Bose–Bose mixture on the square-kagome lattice at filling 1/4 + 1/4

Each site of the infinite square-kagome lattice (a square array of squares of A sites, whose facing sides form triangles with a shared tip B) holds any number of bosons a and b, with n = n_a + n_b. An A site (2/3 of all) has 2 square bonds and 2 tip bonds, and a B site has 4 tip bonds.
H = −Σ_square K_ij − 2 Σ_tip K_ij + Σ u_i, with K_ij = a_i†a_j + ½b_i†b_j + h.c. and u = 6n_a(n_a − 1) + 6n_b(n_b − 1) + 6n_a n_b.
Bound e, the lowest energy per site at mean density ⟨n_a⟩ = 1/4 and ⟨n_b⟩ = 1/4.

Bounds and percentage ranges are rounded outwards (lower ends down, upper ends up). Gaps and other percentages come from the printed numbers.

Anderson's bound writes H as a sum of overlapping cluster Hamiltonians h, each at least its lowest level. A chemical potential handles the density: replacing u by v = u + 4.35n_a + 0.9n_b shifts e by 1.3125. Each h conserves N = Σ n, so small N can be diagonalized (levels at or near the minimum are rounded down, to certified floors). For the tail of large N, h is bounded by a sum of one-site floors, since K_ij ≤ κ_i + κ_j with κ = n_a + ½n_b, and minimizing over the composition gives u ≥ (9/2)n² − 6n. Of the coefficients of n_a and n_b, the lower is used for n.
A square bond has h = −K₁₂ + (1/6)(v₁ + v₂). On |a, b⟩, |ab, 0⟩ (symmetrized) it is [7/8, −3/2; −3/2, 15/8]. For N = 0…2 the lowest levels, with their (N_a, N_b), are 0, −0.3501 (0, 1), −0.206 (1, 1). For whole n the floor is 0.75n² − 1.35n ≥ 0.89n − 1.49 on each end, so h ≥ 0.89N − 2.98, which is at least −0.31 from N = 3 on.
A tip bond, from A to B, has h = −2K₁₂ + (1/3)v₁ + ¼v₂. On |0, ab⟩, |b, a⟩, |a, b⟩, |ab, 0⟩ it is [45/16, −1, −2, 0; −1, 1.3875, 0, −2; −2, 0, 1.675, −1; 0, −2, −1, 15/4]. For N = 0…3 the lowest levels, with their (N_a, N_b), are 0, −0.7395 (1, 0), −0.7396 (1, 1), 0.515 (1, 2). For whole n the floor is 1.5n² − 2.7n ≥ 2n − 3.4 on A and 1.125n² − 2.4125n ≥ 2n − 4.325 on B, so h ≥ 2N − 7.725, which is at least 0.275 from N = 4 on.
So e ≥ −1.3125 + 2/3 × (−0.3501) + 4/3 × (−0.7396) ≥ −2.533.

For the star of bonds around an A site, let h be 0.42u + 1.76n_a + 0.58n_b at the centre, plus the mean of 0.15u + 0.62n_a + 0.2n_b − K over its 2 square neighbours, plus the mean of 0.145u + 0.665n_a + 0.215n_b − 1.32K over its 2 tip neighbours. For N = 0…6 the lowest levels, with their (N_a, N_b), are 0, −0.331 (1, 0), −0.472 (1, 1), −0.4758 (2, 1), −0.381 (2, 2), −0.159 (2, 3), 0.218 (2, 4), and none is below 0.713 from there to N = 10. For whole n the floor is 1.89n² − 3.1n ≥ 0.9n − 2.11 on the centre, 0.3375n² − 0.64n ≥ 0.9n − 1.73 on each of 2 tips and 0.32625n² − 0.7625n ≥ 0.9n − 2.05125 on each of 2 tips, so h ≥ 0.9N − 9.6725, which is at least 0.2275 from N = 11 on.
For the star of bonds around a B site, let h be 0.71u + 2.92n_a + 0.9n_b at the centre, plus the mean of 0.86u + 3.74n_a + 1.1n_b − 5.36K over its 4 tip neighbours. For N = 0…5 the lowest levels, with their (N_a, N_b), are 0, −0.93 (1, 0), −1.2966 (1, 1), −1.293 (1, 2), −1.024 (2, 2), −0.42 (2, 3), and none is below 0.606 from there to N = 9. For whole n the floor is 3.195n² − 6.7n ≥ 3n − 6.62 on the centre and 0.9675n² − 1.695n ≥ 3n − 5.52 on each of 4 tips, so h ≥ 3N − 28.7, which is at least 1.3 from N = 10 on.
The stars add up to H with u replaced by u + 4.25n_a + 1.33n_b, so e ≥ −1.395 + 2/3 × (−0.4758) + 1/3 × (−1.2966) ≥ −2.145.

Trial states bound e from above. The best Gutzwiller product of one-site states that was found has probabilities P(0), P(1), … ≈ 0.565, 0.399, 0.035, 0.001, <0.001, … with |⟨a⟩| = 0.46 and |⟨b⟩| = 0.45 on A, and 0.502, 0.441, 0.055, 0.002, <0.001, … with |⟨a⟩| = 0.51 and |⟨b⟩| = 0.48 on B. From its unrounded amplitudes, on-site energy 0.361 and hopping −2.261 give e ≤ −1.900. Products of clusters of 2 sites, holding 1/4 of the square bonds and 1/4 of the tip bonds, give −1.912. Those of 3 sites, holding 1/2 of the square bonds and 1/2 of the tip bonds, give −1.930.

In the table, a cluster's bonds first have equal weights within a class, each with its share of its ends. Then each u, n_a, n_b and bond gets its own weight. The chemical potential is optimized for every entry. Sectors up to the listed N (lower for a row's smaller clusters) are certified one by one, on symmetric states, which hold the lowest level by Perron–Frobenius. A star's rim is the bonds among its tips. Gaps from the reweighted bounds to −1.930 are relative to T = 2.27, the size of the hopping energy in the cluster product.
clusters | sites | N ≤ | states in the largest sector | e ≥ (equal) | e ≥ (reweighted) | gap | seconds
bonds | 2, 2 | 18 | 100 | −2.532 | −2.504 | 25% | 2
pairs of adjacent bonds of one class | 3, 3, 3 | 7 | 78 | −2.312 | −2.268 | 15% | 0.6
triangles | 3 | 7 | 78 | −2.266 | −2.266 | 15% | 0.1
4-rings + tip bonds | 4, 2 | 8 | 177 | −2.466 | −2.425 | 22% | 0.4
stars | 5, 5 | 10 | 4556 | −2.149 | −2.142 | 9.3% | 4
stars with their rims | 5, 5 | 10 | 7956 | −2.163 | −2.141 | 9.3% | 6

Once averaged over the lattice's symmetries, a state has the same ⟨n⟩, ⟨u⟩ and ⟨K⟩ throughout each class, and reweighting exploits that. The optimum of the equally weighted stars with their rims has these uncertified averages:
part | averages | its best share of the class's u or K
α: 1 A site of degree 4 | ⟨n⟩ = 0.52, ⟨u⟩ = 0.27 | 0.45
β: 2 A sites of degree 2 | ⟨n⟩ = 0.56, ⟨u⟩ = 0.26 | 0.20
γ: 2 B sites of degree 2 | ⟨n⟩ = 0.66, ⟨u⟩ = 0.46 | 0.42
2 square bonds α–β | ⟨K⟩ = 0.72 | 1.00
2 tip bonds α–γ | ⟨K⟩ = 0.81 | 0.37
2 tip bonds β–γ | ⟨K⟩ = 0.87 | 0.08
δ: 1 B site of degree 4 | ⟨n⟩ = 0.53, ⟨u⟩ = 0.24 | 0.58
ε: 4 A sites of degree 2 | ⟨n⟩ = 0.37, ⟨u⟩ = 0.09 | 0.35
4 tip bonds δ–ε | ⟨K⟩ = 0.64 | 0.55
2 square bonds ε–ε | ⟨K⟩ = 0.54 | <0.01
After reweighting, ⟨u⟩ = 0.20 on A sites, ⟨u⟩ = 0.36 on B sites, ⟨K⟩ = 0.64 to 0.65 on square bonds and ⟨K⟩ = 0.74 on tip bonds. Leaving the weights of n, of u or of the bonds unoptimized gives −2.151, −2.147 or −2.152. With all weights free, also making equivalent sites agree on every P(n) up to n = 4 adds nothing visible. Thus −2.141 ≤ e ≤ −1.930, and the Gutzwiller bound is too high by 1.3% to 11% of T.

With the hopping scaled by s, using reweighted triangles:
s | e ≥ | Gutzwiller e ≤
1/4 | −0.500 | −0.365
1/2 | −1.057 | −0.826
3/4 | −1.654 | −1.346
5/4 | −2.884 | −2.473
3/2 | −3.507 | −3.060
2 | −4.759 | −4.257
As e is concave in s, the true hopping energy at s = 1 is at least (−4.759 + 1.93)/1 = −2.829 and at most (−1.93 + 0.5)/0.75 < −1.906.